Which occupied and virtual blocks of T1 and T2 matter: 5 electrons in 5 orbitals of the aminoxyl radical with its N–H3 and N–H4 bonds stretched to 2.05 Å

The aminoxyl radical (H₂NO, SMILES N[O]), with its N–H3 and N–H4 bonds stretched from 1.02 to 2.05 Å. Bond lengths in Å: N–O 1.28. We keep 5 electrons in 5 localized ROHF/6-31G* orbitals of the doublet, and freeze the other 12. Filled in the mean field: 1 = π(N–O), 2 = σ(H3–N–H4). Half filled: 3 = s(H3) + s(H4). Empty: 4 = σ*(H3–N–H4), 5 = π*(N–O).

H = Σ h_pq E_pq + ½ Σ (pq|rs)(E_pq E_rs − δ_qr E_ps), where E_pq = a_p†a_q + b_p†b_q, and a and b annihilate up and down electrons. Our bounds are for this finite model, defined by these rounded integrals, with h_pq = h_qp, (pq|rs) = (qp|rs) = (rs|pq) and all others zero. All energies are in millihartree.
h11 = −2068, h22 = −1794, h33 = −1324, h44 = −1596, h55 = −1873, h13 = −2, h15 = −127, h24 = 325, h35 = 52
(11|11) = 581, (11|22) = 336, (11|33) = 214, (11|44) = 356, (11|55) = 552, (22|22) = 408, (22|33) = 318, (22|44) = 402, (22|55) = 393, (33|33) = 366, (33|44) = 328, (33|55) = 240, (44|44) = 417, (44|55) = 408, (55|55) = 601
(12|12) = 7, (13|13) = 4, (14|14) = 8, (15|15) = 183, (23|23) = 99, (24|24) = 137, (25|25) = 13, (34|34) = 124, (35|35) = 8, (45|45) = 15
(11|13) = 16, (11|15) = −67, (11|24) = −120, (11|35) = −29, (22|13) = −6, (22|15) = 84, (22|24) = −86, (22|35) = −2, (33|13) = −6, (33|15) = 34, (33|24) = 49, (33|35) = 13, (44|13) = −4, (44|15) = 64, (44|24) = −77, (44|35) = −2, (55|13) = 7, (55|15) = 32, (55|24) = −158, (55|35) = −27
(12|14) = −6, (12|23) = −4, (12|25) = 9, (12|34) = −3, (12|45) = −9, (13|15) = −17, (13|35) = 1, (14|23) = −2, (14|25) = −8, (14|34) = −3, (14|45) = 6, (15|24) = −54, (15|35) = 6, (23|25) = 7, (23|34) = 106, (23|45) = 12, (24|35) = 16, (25|34) = 9, (25|45) = −11, (34|45) = 12

We want the energy E of the lowest doublet to within 1, using only some blocks of the three-index conditions. A block takes each factor from one class of the mean field's orbitals: occupied (o), {1,2}; singly occupied (s), {3}; virtual (v), {4,5}. The variational 2-RDM (two-electron reduced density matrix) lower bound, or bootstrap, is a semidefinite program. Its unknowns are the one- and two-body moments (expectation values), and it minimizes ⟨H⟩ under conditions that the true state meets. The moments that it finds, the minimizer, need not be those of any state. They can be taken real, and averaged over spin rotations and the changes of orbitals' signs that leave H unchanged. For an open shell, averaging over rotations makes the program smaller but the bound weaker. We start with the sum rules ⟨N⟩ = 5, ⟨E_pq N⟩ = 5⟨E_pq⟩ and ⟨S²⟩ = ¾, and with ⟨O†O⟩ ≥ 0 for every O that removes two electrons (the P condition), adds two (Q) or moves one (G). At each step we try further conditions, shortlist them, and from that list keep the cheapest that meets the target, or else the cheapest that gains at least nine tenths as much as the best. A new block can be a matrix of its own, or share one with other blocks, which adds the entries between them. If it joins the last matrix that we kept, we count only the rise in cost.

For orbital 1, say, α1 = a1†a1, β1 = b1†b1, α1′ = 1 − α1, n1 = E11, m1 = 2 − n1, q1 = n1 − 1, S1 is its spin, and z1 and d1 project on zero and double occupation. A configuration lists the number of electrons in each orbital. The upper bound comes from a truncated configuration-interaction (CI) trial state, here CI in the configurations 22100, 21110, 20120, 02102, 01112, 11111, 00122, 12101, 10121, 02201, 21011 and 20201, at −5923.47. Its main configurations, with their weights rounded down, are 22100 71.5%, 21110 12.5%, 20120 7.5%, 02102 5.0%, 01112 0.98%, 11111 0.90%. We build several such states with the help of full CI, which is affordable here, and pick one with a small error. Full CI also guides the search, by showing how much is left to gain. Numbers are computed in floating point unless they are called proved. Proved bounds are rounded outwards. Unproved energies and gains can be off by 1 in their last digit, as we round them so that they add up. Working uses the printed numbers, an expectation value given without working uses the unrounded moments, and a 0 may be a small number rounded.

Step 1. P, Q and G give −5936.89, which leaves a gap of 13.42. We show a few of the moments, rounded, in units of 10⁻³. We mostly pick ones that differ a lot from the trial state's, or that a test below depends on.
moment | meaning | trial state | minimizer
z2 | σ(H3–N–H4) empty | 83 | 123
m2n4 | holes in σ(H3–N–H4) times electrons in σ*(H3–N–H4) | 475 | 534
S1·S3 | spin correlation of π(N–O) and orbital 3 | 2 | 35
S2·S4 | spin correlation of σ(H3–N–H4) and σ*(H3–N–H4) | 31 | 3
S3·S5 | spin correlation of orbital 3 and π*(N–O) | −5 | 24
E42² | a pair from σ(H3–N–H4) to σ*(H3–N–H4) | −505 | −578
E51E42 | electrons from π(N–O) to π*(N–O) and from σ(H3–N–H4) to σ*(H3–N–H4) | 86 | 172
Against the trial state, the minimizer changes the terms of H that move no electrons by +13.1. Among the others, it saves most on moving two electrons from π(N–O) and σ(H3–N–H4) to σ*(H3–N–H4) and π*(N–O) (−10.3), then a pair from σ(H3–N–H4) to σ*(H3–N–H4) (−10.0), then two electrons from σ(H3–N–H4) and orbital 3 to σ*(H3–N–H4) and π*(N–O) (−4.1).

To find the numbered tests, we scan thousands of simple three-index inequalities at the minimizer, and pick a few that it breaks, favouring short ones with a large estimated gain.

Erdahl's T1 condition is ⟨O†O + OO†⟩ ≥ 0 for any sum O of products of three annihilators. The three-body terms cancel.
(1) This tests the spins and occupations of σ(H3–N–H4), orbital 3 and σ*(H3–N–H4) with the T1 operators u = a2a3b4, v = a2b3a4 and w = b2a3a4, writing (u,v) for ⟨u†v + vu†⟩.
(u,u) = ⟨α2α3β4 + α2′α3′β4′⟩ = ⟨α2′ − α2′α3 − α2′β4 + α3β4⟩ = 152 − 108 − 135 + 87 = −4, which is already impossible
(v,v) = ⟨α2β3α4 + α2′β3′α4′⟩ = ⟨α2′ − α2′β3 − α2′α4 + β3α4⟩ = 152 − 58 − 132 + 87 = 49
(w,w) = ⟨β2α3α4 + β2′α3′α4′⟩ = ⟨β2′ − β2′α3 − β2′α4 + α3α4⟩ = 152 − 58 − 135 + 66 = 25
(u,v) = ⟨−a3†b4†b3a4⟩ = −21
(u,w) = ⟨−a2†b4†b2a4⟩ = 2
(v,w) = ⟨−a2†b3†b2a3⟩ = −51
For O = u + v + w, (O,O) = −4 + 49 + 25 + 2(−21) + 2(2) + 2(−51) = −70, which is impossible. The trial state gives 7.5.

T2 is like T1, but for products of a creator followed by two annihilators.
(2) This tests the amplitude for moving an electron from σ(H3–N–H4) to σ*(H3–N–H4) with the T2 operators u = b2†a2a3, v = b4†a3a4 and w = b2†a3a4.
(u,u) = ⟨α2β2′α3 + α2′β2α3′⟩ = ⟨α2′ − α2′β2′ − α2′α3 + β2′α3⟩ = 152 − 123 − 108 + 58 = −21, which is already impossible
(v,v) = ⟨α3α4β4′ + α3′α4′β4⟩ = ⟨β4 + α3α4 − α3β4 − α4β4⟩ = 146 + 66 − 87 − 120 = 5
(w,w) = ⟨β2′α3α4 + β2α3′α4′⟩ = ⟨1 − β2′ − α3 − α4 + β2′α3 + β2′α4 + α3α4⟩ = 1000 − 152 − 493 − 146 + 58 + 135 + 66 = 468
(u,v) = ⟨a2†b4†b2a4⟩ = −2
(u,w) = ⟨a4†a2 − a4†a2β2′ − a4†a2α3⟩ = 30 − (−18) − 88 = −40
(v,w) = ⟨b4†b2 − b4†b2α3 − b4†b2α4⟩ = 30 − (−70) − (−14) = 114
For O = 4u − 3v + w, (O,O) = 16(−21) + 9(5) + 468 − 24(−2) + 8(−40) − 6(114) = −779, which is impossible. The trial state gives 382.

A condition's cost is its number of Lagrange multipliers: one for an equation or inequality, and r(r + 1)/2 for each spin block with r rows, which makes 1000 for P, Q and G. Its least eigenvalue is that of its matrix at the current minimizer, in the moments' units, with a row for each distinct product of operators. Its gain is the rise in the bound when we add it and solve again.
condition | cost | least eigenvalue | gain
T1 on ooo | 3 | 800 | 0.00
T1 on oos | 11 | 357 | 0.00
T1 on oov | 39 | −1.7 | 0.00
T1 on oss | 3 | −7.5 | 0.07
T1 on osv | 46 | −36 | 2.08
T1 on ovv | 39 | −11 | 1.00
T1 on ssv | 3 | 5.2 | 0.00
T1 on svv | 11 | 388 | 0.00
T1 on vvv | 3 | 797 | 0.00
T2 on o†oo | 39 | 2.0 | 0.00
T2 on o†os | 46 | −39 | 0.53
T2 on o†ov | 172 | −12 | 0.77
T2 on o†ss | 3 | 11 | 0.00
T2 on o†sv | 46 | 361 | 0.00
T2 on o†vv | 39 | 785 | 0.00
T2 on s†oo | 11 | 376 | 0.00
T2 on s†os | 13 | 436 | 0.00
T2 on s†ov | 46 | −31 | 1.10
T2 on s†ss | 1 | 493 | 0.00
T2 on s†sv | 13 | 455 | 0.00
T2 on s†vv | 11 | 382 | 0.00
T2 on v†oo | 39 | 781 | 0.00
T2 on v†os | 46 | 349 | 0.00
T2 on v†ov | 172 | −6.5 | 0.05
T2 on v†ss | 3 | −0.35 | 0.00
T2 on v†sv | 46 | −9.0 | 0.02
T2 on v†vv | 39 | 17 | 0.00
We keep T1 on osv, and the gap falls to 11.34.

Step 2. The unit is now 10⁻⁴.
moment | meaning | trial state | minimizer
m2n4 | holes in σ(H3–N–H4) times electrons in σ*(H3–N–H4) | 4749 | 5356
S2·S4 | spin correlation of σ(H3–N–H4) and σ*(H3–N–H4) | 314 | 66
S3·S4 | spin correlation of orbital 3 and σ*(H3–N–H4) | −507 | −150
E42² | a pair from σ(H3–N–H4) to σ*(H3–N–H4) | −5046 | −5879
E21E54 | electrons from π(N–O) to σ(H3–N–H4) and from σ*(H3–N–H4) to π*(N–O) | 873 | 1655

(3) This tests the amplitude for moving two electrons from π(N–O) and σ*(H3–N–H4) to σ(H3–N–H4) and π*(N–O) with the T2 operators u = b1†a1a5 and v = b2†a1a4.
(u,u) = ⟨α1β1′α5 + α1′β1α5′⟩ = ⟨α1′ − α1′β1′ − α1′α5 + β1′α5⟩ = 824 − 754 − 820 + 767 = 17
(v,v) = ⟨α1β2′α4 + α1′β2α4′⟩ = ⟨α1′ − α1′β2′ − α1′α4 + β2′α4⟩ = 824 − 294 − 289 + 1361 = 1602
(u,v) = ⟨−a5†b2†b1a4⟩ = −391
For O = 5u + v, (O,O) = 25(17) + 1602 + 10(−391) = −1883, which is impossible. The trial state gives 490.

(4) This tests the amplitude for moving an electron from σ(H3–N–H4) to σ*(H3–N–H4) with the T1 operators u = a2b3a4, v = a2b2a3 and w = a3a4b4.
(u,u) = ⟨α2β3α4 + α2′β3′α4′⟩ = ⟨α2′ − α2′β3 − α2′α4 + β3α4⟩ = 427
(v,v) = ⟨α2β2α3 + α2′β2′α3′⟩ = ⟨α3 + α2′β2′ − α2′α3 − β2′α3⟩ = 4516
(w,w) = ⟨α3α4β4 + α3′α4′β4′⟩ = ⟨1 − α3 − α4 − β4 + α3α4 + α3β4 + α4β4⟩ = 4706
(u,v) = ⟨a4†b3†b2a3⟩ = −1442
(u,w) = ⟨−a3†b4†b3a2⟩ = 1442
(v,w) = ⟨a4†b4†b2a2⟩ = −2940
For O = 9u + 2v − 2w, (O,O) = 81(427) + 4(4516) + 4(4706) + 36(−1442) − 36(1442) − 8(−2940) = −8829, which is impossible. The trial state gives 2147.

From here on we list a block on its own only if its least eigenvalue is negative, and among the six lowest for single blocks. We try only a few shared matrices: up to five that add a block to the last matrix that we kept and, from step 3, up to two that pair new blocks of the other type, T1 or T2. Where there are more to choose from, we compare their least eigenvalues, and favour low ones. We solve with 31 conditions, and list 11.
condition | cost | least eigenvalue | gain
T1 on oov | 39 | −53 | 0.10
T1 on oss | 3 | −38 | 0.05
T1 on ovv | 39 | −70 | 0.83
T1 on ssv | 3 | −69 | 0.02
T2 on o†ov | 172 | −103 | 0.68
T2 on v†ov | 172 | −90 | 0.10
T1 on osv and ooo in one matrix | 19 | −72 | 0.09
T1 on osv and oov in one matrix | 111 | −122 | 0.52
T1 on osv and oss in one matrix | 19 | −113 | 0.37
T1 on osv and ovv in one matrix | 111 | −135 | 1.86
T1 on osv and ssv in one matrix | 19 | −154 | 0.10
We keep T1 on osv and ovv in one matrix, and the gap falls to 9.48.

Step 3.
moment | meaning | trial state | minimizer
d4 | σ*(H3–N–H4) doubly occupied | 826 | 1139
m1n5 | holes in π(N–O) times electrons in π*(N–O) | 2841 | 3160
S2·S3 | spin correlation of σ(H3–N–H4) and orbital 3 | −818 | −419
S3·S4 | spin correlation of orbital 3 and σ*(H3–N–H4) | −507 | −209
E42² | a pair from σ(H3–N–H4) to σ*(H3–N–H4) | −5046 | −5901

(5) This tests the amplitude for moving an electron from σ(H3–N–H4) to σ*(H3–N–H4) with the T1 operators u = a1a2b5 and v = a1b4a5.
(u,u) = ⟨α1α2β5 + α1′α2′β5′⟩ = ⟨β5 + α1′α2′ − α1′β5 − α2′β5⟩ = 885 + 205 − 770 − 289 = 31
(v,v) = ⟨α1β4α5 + α1′β4′α5′⟩ = ⟨α1′ − α1′β4 − α1′α5 + β4α5⟩ = 818 − 292 − 809 + 356 = 73
(u,v) = ⟨−a5†b4†b5a2⟩ = −147
For O = u + v, (O,O) = 31 + 73 + 2(−147) = −190, which is impossible. The trial state gives 19.9.

(6) This tests the amplitude for moving an electron from σ(H3–N–H4) to σ*(H3–N–H4) with the T2 operators u = b4†a2a4, v = b5†a4a5 and w = b3†a3a4.
(u,u) = ⟨α2α4β4′ + α2′α4′β4⟩ = ⟨α4 − α2′α4 + α2′β4 − α4β4⟩ = 1483 − 1301 + 1362 − 1139 = 405
(v,v) = ⟨α4α5β5′ + α4′α5′β5⟩ = ⟨β5 + α4α5 − α4β5 − α5β5⟩ = 885 + 271 − 356 − 766 = 34
(w,w) = ⟨α3β3′α4 + α3′β3α4′⟩ = ⟨β3 − α3β3 + α3α4 − β3α4⟩ = 5010 − 39 + 664 − 803 = 4832
(u,v) = ⟨a5†b4†b5a2⟩ = 147
(u,w) = ⟨−a3†b4†b3a2⟩ = 1449
(v,w) = ⟨a3†b5†b3a5⟩ = 2
For O = 3u − 3v − w, (O,O) = 9(405) + 9(34) + 4832 − 18(147) − 6(1449) + 6(2) = −2545, which is impossible. The trial state gives 2737.

We solve with 32 conditions, and list 12.
condition | cost | least eigenvalue | gain
T1 on oov | 39 | −67 | 0.15
T1 on ssv | 3 | −149 | 0.09
T2 on o†ov | 172 | −18 | 0.00
T2 on o†ss | 3 | −132 | 0.07
T2 on v†ov | 172 | −53 | 0.02
T1 on osv, ovv and ooo in one matrix | 35 | −35 | 0.16
T1 on osv, ovv and oos in one matrix | 81 | −113 | 0.55
T1 on osv, ovv and oov in one matrix | 179 | −209 | 2.01
T1 on osv, ovv and ssv in one matrix | 35 | −186 | 0.22
T1 on osv, ovv and svv in one matrix | 81 | −84 | 0.31
T2 on v†ov and v†vv in one matrix | 355 | −199 | 0.50
T2 on o†ov and v†ov in one matrix | 664 | −152 | 0.73
The last addition has cut the gain of T2 on o†ov from 0.68 to 0.00. We keep T1 on osv, ovv and oov in one matrix, and the gap falls to 7.47.

Step 4.
moment | meaning | trial state | minimizer
m2n4 | holes in σ(H3–N–H4) times electrons in σ*(H3–N–H4) | 4749 | 5228
S2·S3 | spin correlation of σ(H3–N–H4) and orbital 3 | −818 | −434
S3·S4 | spin correlation of orbital 3 and σ*(H3–N–H4) | −507 | −179
E42² | a pair from σ(H3–N–H4) to σ*(H3–N–H4) | −5046 | −6004
E41E52 | electrons from π(N–O) to σ*(H3–N–H4) and from σ(H3–N–H4) to π*(N–O) | 696 | 1351
Against the trial state, the minimizer changes the terms of H that move no electrons by −2.9. Among the others, it saves most on moving a pair from σ(H3–N–H4) to σ*(H3–N–H4) (−13.1), then two electrons from π(N–O) and σ(H3–N–H4) to σ*(H3–N–H4) and π*(N–O) (−6.8).

(7) This tests the amplitude for moving an electron from σ(H3–N–H4) to σ*(H3–N–H4) with the T2 operators u = a3†a2a4, v = b3†a2b2 and w = b3†a4b4.
(u,u) = ⟨α2α3′α4 + α2′α3α4′⟩ = ⟨α4 + α2′α3 − α2′α4 − α3α4⟩ = 435
(v,v) = ⟨α2β2β3′ + α2′β2′β3⟩ = ⟨1 − α2′ − β2′ − β3 + α2′β2′ + α2′β3 + β2′β3⟩ = 4634
(w,w) = ⟨β3′α4β4 + β3α4′β4′⟩ = ⟨β3 − β3α4 − β3β4 + α4β4⟩ = 4656
(u,v) = ⟨a4†b3†b2a3⟩ = −1441
(u,w) = ⟨−a3†b4†b3a2⟩ = 1441
(v,w) = ⟨a4†b4†b2a2⟩ = −3002
For O = 5u + v − w, (O,O) = 25(435) + 4634 + 4656 + 10(−1441) − 10(1441) − 2(−3002) = −2651, which is impossible. The trial state gives 1419.

We solve with 31 conditions, and list 7.
condition | cost | least eigenvalue | gain
T1 on osv, ovv, oov and ooo in one matrix | 51 | −45 | 0.58
T1 on osv, ovv, oov and oos in one matrix | 115 | −96 | 0.76
T1 on osv, ovv, oov and oss in one matrix | 51 | −25 | 0.33
T1 on osv, ovv, oov and svv in one matrix | 115 | −94 | 0.75
T1 on osv, ovv, oov and vvv in one matrix | 51 | −40 | 0.53
T2 on s†oo and s†ov in one matrix | 93 | −39 | 0.07
T2 on s†ov and s†vv in one matrix | 93 | −38 | 0.07
We keep T1 on osv, ovv, oov and oos in one matrix, and the gap falls to 6.71.

Step 5.
moment | meaning | trial state | minimizer
S2·S3 | spin correlation of σ(H3–N–H4) and orbital 3 | −818 | −518
S3·S4 | spin correlation of orbital 3 and σ*(H3–N–H4) | −507 | −264
E42² | a pair from σ(H3–N–H4) to σ*(H3–N–H4) | −5046 | −5819
E21E54 | electrons from π(N–O) to σ(H3–N–H4) and from σ*(H3–N–H4) to π*(N–O) | 873 | 1286
E31E53 | electrons from π(N–O) to orbital 3 and from orbital 3 to π*(N–O) | 195 | −796

(8) This tests the amplitude for moving two electrons from π(N–O) and σ*(H3–N–H4) to σ(H3–N–H4) and π*(N–O) with the T2 operators u = b1†a1a5, v = b2†a1a4 and w = b3†a1a3.
(u,u) = ⟨α1β1′α5 + α1′β1α5′⟩ = ⟨α1′ − α1′β1′ − α1′α5 + β1′α5⟩ = 801 − 688 − 767 + 729 = 75
(v,v) = ⟨α1β2′α4 + α1′β2α4′⟩ = ⟨α1′ − α1′β2′ − α1′α4 + β2′α4⟩ = 801 − 166 − 128 + 1315 = 1822
(w,w) = ⟨α1α3β3′ + α1′α3′β3⟩ = ⟨α3 − α1′α3 + α1′β3 − α3β3⟩ = 5001 − 396 + 401 − 25 = 4981
(u,v) = ⟨−a5†b2†b1a4⟩ = −309
(u,w) = ⟨−a5†b3†b1a3⟩ = 112
(v,w) = ⟨−a4†b3†b2a3⟩ = 1517
For O = 13u + 3v − w, (O,O) = 169(75) + 9(1822) + 4981 + 78(−309) − 26(112) − 6(1517) = −2062, which is impossible. The trial state gives 4930.

We solve with 30 conditions, and list 7.
condition | cost | least eigenvalue | gain
T1 on osv, ovv, oov, oos and ooo in one matrix | 59 | −42 | 0.57
T1 on osv, ovv, oov, oos and oss in one matrix | 59 | −21 | 0.25
T1 on osv, ovv, oov, oos and ssv in one matrix | 59 | −34 | 0.25
T1 on osv, ovv, oov, oos and svv in one matrix | 132 | −131 | 2.34
T1 on osv, ovv, oov, oos and vvv in one matrix | 59 | −34 | 0.49
T2 on s†sv and v†ov in one matrix | 265 | −21 | 0.02
T2 on o†os and o†ss in one matrix | 65 | −3.0 | 0.00
We keep T1 on osv, ovv, oov, oos and svv in one matrix, and the gap falls to 4.37.

Step 6.
moment | meaning | trial state | minimizer
q3n4 | excess electrons in orbital 3 times electrons in σ*(H3–N–H4) | −5 | −63
S1·S2 | spin correlation of π(N–O) and σ(H3–N–H4) | −61 | −112
S3·S5 | spin correlation of orbital 3 and π*(N–O) | −52 | 41
E23E43 | electrons from orbital 3 to σ(H3–N–H4) and from orbital 3 to σ*(H3–N–H4) | −3 | −57
E41E52 | electrons from π(N–O) to σ*(H3–N–H4) and from σ(H3–N–H4) to π*(N–O) | 696 | 1276

(9) This tests the amplitude for moving two electrons from orbital 3 to σ(H3–N–H4) and σ*(H3–N–H4) with the T1 operators u = a3b3a4 and v = a2a4b4.
(u,u) = ⟨α3β3α4 + α3′β3′α4′⟩ = ⟨1 − α3 − β3 − α4 + α3β3 + α3α4 + β3α4⟩ = 10000 − 5005 − 5005 − 1530 + 35 + 577 + 921 = −7, which is already impossible
(v,v) = ⟨α2α4β4 + α2′α4′β4′⟩ = ⟨α2′ − α2′α4 − α2′β4 + α4β4⟩ = 1570 − 1084 − 1265 + 837 = 58
(u,v) = ⟨−a2†b4†b3a3⟩ = 29
For O = 2u − v, (O,O) = 4(−7) + 58 − 4(29) = −86, which is impossible. The trial state gives 6.

We solve with 28 conditions, and list 7.
condition | cost | least eigenvalue | gain
T1 on ssv | 3 | −7.3 | 0.00
T1 on osv, ovv, oov, oos, svv and ooo in one matrix | 67 | −40 | 0.38
T1 on osv, ovv, oov, oos, svv and oss in one matrix | 67 | −36 | 0.63
T1 on osv, ovv, oov, oos, svv and ssv in one matrix | 67 | −37 | 0.41
T1 on osv, ovv, oov, oos, svv and vvv in one matrix | 67 | −29 | 0.29
T2 on o†ov and s†os in one matrix | 265 | −15 | 0.02
T2 on o†ov and s†ov in one matrix | 378 | −6.1 | 0.00
We keep T1 on osv, ovv, oov, oos, svv and oss in one matrix, and the gap falls to 3.74.

Step 7.
moment | meaning | trial state | minimizer
n5 | electrons in π*(N–O) | 1506 | 1675
q3n4 | excess electrons in orbital 3 times electrons in σ*(H3–N–H4) | −5 | −80
S3·S5 | spin correlation of orbital 3 and π*(N–O) | −52 | 37
E32² | a pair from σ(H3–N–H4) to orbital 3 | 0 | −30
E41E52 | electrons from π(N–O) to σ*(H3–N–H4) and from σ(H3–N–H4) to π*(N–O) | 696 | 1318
Against the trial state, the minimizer changes the terms of H that move no electrons by +4.0. Among the others, it saves most on moving two electrons from π(N–O) and σ(H3–N–H4) to σ*(H3–N–H4) and π*(N–O) (−4.1).

(10) This tests the amplitude for moving a pair from σ(H3–N–H4) to orbital 3 with the T1 operators u = a3b3a4 and v = a2b2a4.
(u,u) = ⟨α3β3α4 + α3′β3′α4′⟩ = ⟨1 − α3 − β3 − α4 + α3β3 + α3α4 + β3α4⟩ = 10000 − 4986 − 4986 − 1532 + 8 + 574 + 917 = −5, which is already impossible
(v,v) = ⟨α2β2α4 + α2′β2′α4′⟩ = ⟨α4 + α2′β2′ − α2′α4 − β2′α4⟩ = 1532 + 846 − 1088 − 1275 = 15
(u,v) = ⟨a3†b3†b2a2⟩ = −15
For O = 3u + 2v, (O,O) = 9(−5) + 4(15) + 12(−15) = −165, which is impossible. The trial state gives 31.

We solve with 26 conditions, and list 6.
condition | cost | least eigenvalue | gain
T1 on ssv | 3 | −5.4 | 0.00
T1 on osv, ovv, oov, oos, svv, oss and ooo in one matrix | 71 | −41 | 0.50
T1 on osv, ovv, oov, oos, svv, oss and ssv in one matrix | 71 | −37 | 0.21
T1 on osv, ovv, oov, oos, svv, oss and vvv in one matrix | 71 | −28 | 0.30
T2 on o†ov and s†os in one matrix | 265 | −12 | 0.02
T2 on o†ov and s†ov in one matrix | 378 | 0.79 | 0.00
We keep T1 on osv, ovv, oov, oos, svv, oss and ooo in one matrix, and the gap falls to 3.24.

We stop here, at our limit of seven steps.

T2′ extends T2 by letting each of its two squares add its own single annihilators, on any of the same orbitals, to O.
These seven additions cost 721, and fall short of the target. For comparison, P, Q and G would leave 2.98 with all of T1 at a cost of 875, or 1.21 with all of T2′ at a cost of 10455.

For the member of the multiplet with Sz = S, which S₊ annihilates, instead of the average over rotations, P, Q and G alone would cost 2795 and leave an energy gap of 6.00.

For the conditions that we kept, the Lagrange multipliers write H as a constant plus terms with nonnegative expectation values (a sum-of-squares certificate, too long to print). Rounding them and the trial state, checking in exact arithmetic and rounding the result outwards proves −5926.71 ≤ E ≤ −5923.46.
Evaluating the certificate in the trial state shows where the remaining gap is, rounded so as to add up: 0.31 in P, 0.50 in Q, 1.00 in G and 1.43 in T1 on osv, ovv, oov, oos, svv, oss and ooo in one matrix. Full CI gives −5924.16, so 0.69 of the gap is the trial state's own error.